Weighted clusters for the transverse-field Ising antiferromagnet on the face-centred cubic lattice, h = 3

Spins 1/2 with Pauli matrices X, Y, Z sit on the infinite face-centred cubic lattice. Its 3D cell has one site (A), and A(1,0,0) is A shifted by (1,0,0) cells. Each cell's six bonds are equivalent, with J = 1: A–A(1,0,0), A–A(0,1,0), A–A(0,0,1), A–A(1,−1,0), A–A(1,0,1), A–A(0,1,1).
H = Σ J ZᵢZⱼ − h Σ Xᵢ counts each bond once, with h = 3. Bound the ground-state energy per site, e.

Bounds are rounded outwards (lower ones down, upper ones up), and a tiny safety margin can shift even round values. Gaps and percentages come from the printed numbers.

Let z be the mean of ⟨ZZ⟩ over the bonds and x that of ⟨X⟩ over the sites. Then e = 6z − 3x. A site's X term anticommutes with its half of its bonds, of norm 6. Their squares add, so e ≥ −√(3² + 6²) ≥ −6.7083.

Any state bounds e from above. These repeat a unit along the given cell vectors, perhaps with commuting or disjoint gates on top, so that interval arithmetic can evaluate them on the infinite lattice.
optimized unit | repeated by | e ≤
two unentangled spins | (1,0,0) (1,−1,1) (0,1,1) | −3.125 + 10⁻⁶
two spins with 12 commuting gates exp(−iθSᶻSᶻ), one a bond, in local axes | (1,0,0) (1,−1,1) (0,1,1) | −3.2939
one 16-site cluster | (3,−1,1) (1,1,3) (0,2,0) | −3.1952
one 16-site cluster joined by four 4-site gates | (3,0,1) (1,−2,1) (0,2,2) | −3.2547

For Anderson's cluster bound, spread one cell's total couplings, 6 for z and −3 for x, over the matching terms in a cluster, to make an operator W. Averaged over its symmetry copies, ⟨W⟩ = e in the ground state, so e ≥ λ for its lowest eigenvalue λ. The weights can be tuned, and other terms added with weights that cancel over equivalent places, since neither changes that average. These are six of 49 clusters tried with tuned weights, each the best trade-off of bound and simplicity in its size range, except II, picked as a weaker contrast:
I, a triangle with two of its 22 neighbours: A, A(1,0,0), A(0,0,−1), A(0,1,0), A(0,−1,−1)
II, a square with two of its 26 neighbours: A, A(1,0,0), A(1,1,1), A(0,1,1), A(0,1,0), A(1,0,1)
III, a triangle with one of its 22 neighbours and three further sites: A, A(1,0,0), A(0,0,−1), A(0,1,0), A(0,2,0), A(−1,2,0), A(0,2,1)
IV, a triangle with six of its 22 neighbours: A, A(1,0,0), A(0,0,−1), A(1,−1,0), A(0,−1,−1), A(1,−1,−1), A(1,0,1), A(1,0,−1), A(−1,0,−1)
V, A with ten of its twelve neighbours: A, A(0,1,1), A(0,−1,−1), A(0,−1,0), A(0,0,1), A(−1,1,0), A(−1,0,−1), A(0,1,0), A(0,0,−1), A(1,−1,0), A(1,0,1)
VI, A with its twelve neighbours: A, A(1,0,0), A(−1,0,0), A(0,1,0), A(0,−1,0), A(0,0,1), A(0,0,−1), A(1,−1,0), A(−1,1,0), A(1,0,1), A(−1,0,−1), A(0,1,1), A(0,−1,−1)

The table has certified lower bounds on e, with the number of free weights in brackets. The gap is from a row's best bound to the best trial state's energy, relative to that energy's magnitude, 3.2939.
cluster | sites | bonds | equal weights | tuned weights | added pair terms | added three-site terms | gap | seconds
I | 5 | 8 | −4.0483 | −3.8143 (7) | −3.6396 (15) | −3.6290 (38) | 10% | 0.1
II | 6 | 12 | −3.9340 | none free | none free | none free | 19% | 0.1
III | 7 | 12 | −3.8144 | −3.7199 (2) | −3.6586 (4) | −3.6572 (9) | 11% | 0.4
IV | 9 | 21 | −3.7142 | −3.6192 (6) | −3.6069 (17) | −3.6028 (88) | 9.4% | 14
V | 11 | 26 | −3.7673 | −3.5831 (6) | −3.5100 (26) | −3.5023 (144) | 6.3% | 30
VI | 13 | 36 | −3.6461 | −3.5067 (2) | −3.4852 (4) | not run | 5.8% | 6
On VI, tuned weights close 40% of the gap from −3.6461 and added pair terms 6.1%. The 5 sites of I beat the 6 of II by 0.305.

Number the sites of VI from 1 to 13. Each row's terms share its weight evenly.
for | terms | equal weight | mean in a ground state of that W | tuned weight
z | 1–2, 1–3, 1–4, 1–5, 1–6, 1–7, 1–8, 1–9, 1–10, 1–11, 1–12, 1–13 | 2 | −0.113 | 3.9
z | 2–4, 2–7, 2–8, 2–10, 3–5, 3–6, 3–9, 3–11, 4–7, 4–9, 4–12, 5–6, 5–8, 5–13, 6–10, 6–12, 7–11, 7–13, 8–10, 8–13, 9–11, 9–12, 10–12, 11–13 | 4 | −0.210 | 2.1
x | 1 | −3/13 | 0.848 | −1.7
x | 2, 3, 4, 5, 6, 7, 8, 9, 10, 11, 12, 13 | −36/13 | 0.862 | −1.3
Equal weights let z be −0.210 on 2–4 but −0.113 on the equivalent 1–2. Tuning gives these two terms the weights 0.088 and 0.33, and both means become −0.153 in a mixture of the tuned W's lowest states. With these rounded weights, interval Cholesky factorization proves W ≥ −3.5081, so e ≥ −3.5081. The table's −3.5067 comes from a separate certificate, with the weights tuned to seven decimals.

That optimum still tells apart operators that the lattice makes equivalent. Added terms equalize the set below, the best of up to four tried, using one of the two further free weights.
added terms | mean beforehand | weight
Y₁Y₂, Y₁Y₄, Y₁Y₆, Y₁Y₈, Y₁Y₁₀, Y₁Y₁₂, Y₁Y₃, Y₁Y₅, Y₁Y₇, Y₁Y₉, Y₁Y₁₁, Y₁Y₁₃ | 0.118 | −0.8
Y₂Y₁₀, Y₃Y₅, Y₃Y₆, Y₃Y₉, Y₂Y₄, Y₄Y₁₂, Y₅Y₆, Y₅Y₈, Y₆Y₁₀, Y₆Y₁₂, Y₂Y₇, Y₄Y₇, Y₂Y₈, Y₈Y₁₀, Y₄Y₉, Y₉Y₁₂, Y₃Y₁₁, Y₇Y₁₁, Y₉Y₁₁, Y₁₁Y₁₃, Y₁₀Y₁₂, Y₅Y₁₃, Y₇Y₁₃, Y₈Y₁₃ | 0.161 | 0.8
The four earlier weights are now 3.7, 2.3, −1.9, −1.1. With this rounding, W ≥ −3.4864, so e ≥ −3.4864, a gain of 0.0217. The table's −3.4852 comes from a separate certificate, with all four free weights tuned to seven decimals.

The best lower bound is the table's entry for VI with added pair terms, whose certificate isn't printed. So −3.4852 ≤ e ≤ −3.2939, which is 0.1689 to 0.3602 below the unentangled state's −3.125. Diagonalizing 15 sites with periods (2,1,1) (2,−2,1) (1,−2,−2) gives an uncertified −3.2521, which the upper bound rules out for the infinite lattice.
uncertified mean | optimum of cluster VI | best trial state | difference × coefficient in e
z | −0.1500 | −0.0777 | 0.4338
x | 0.8618 | 0.9425 | −0.2421
The last column adds up to 0.1917, which differs from cluster VI's gap of 0.1913 owing to rounding.

Retuning cluster V, without added terms, at other values of h gives these bounds, beside its uncertified means:
h | e ≥ | z | x
0 | −2.0001 | −0.33 | 0.00
1 | −2.1802 | −0.30 | 0.40
2 | −2.7785 | −0.22 | 0.74
4 | −4.4635 | −0.14 | 0.90
5 | −5.3819 | −0.12 | 0.93
7 | −7.2788 | −0.09 | 0.96
Used as a trial state at another h, the original ground state has energy e + (−x)(h − 3), which can't be below that row's bound. Since e ≤ −3.2939, h = 7 gives x ≤ (−7.2788 + 3.2939)/(−4) ≤ 0.997 and h = 1 gives x ≥ (−2.1802 + 3.2939)/2 ≥ 0.556.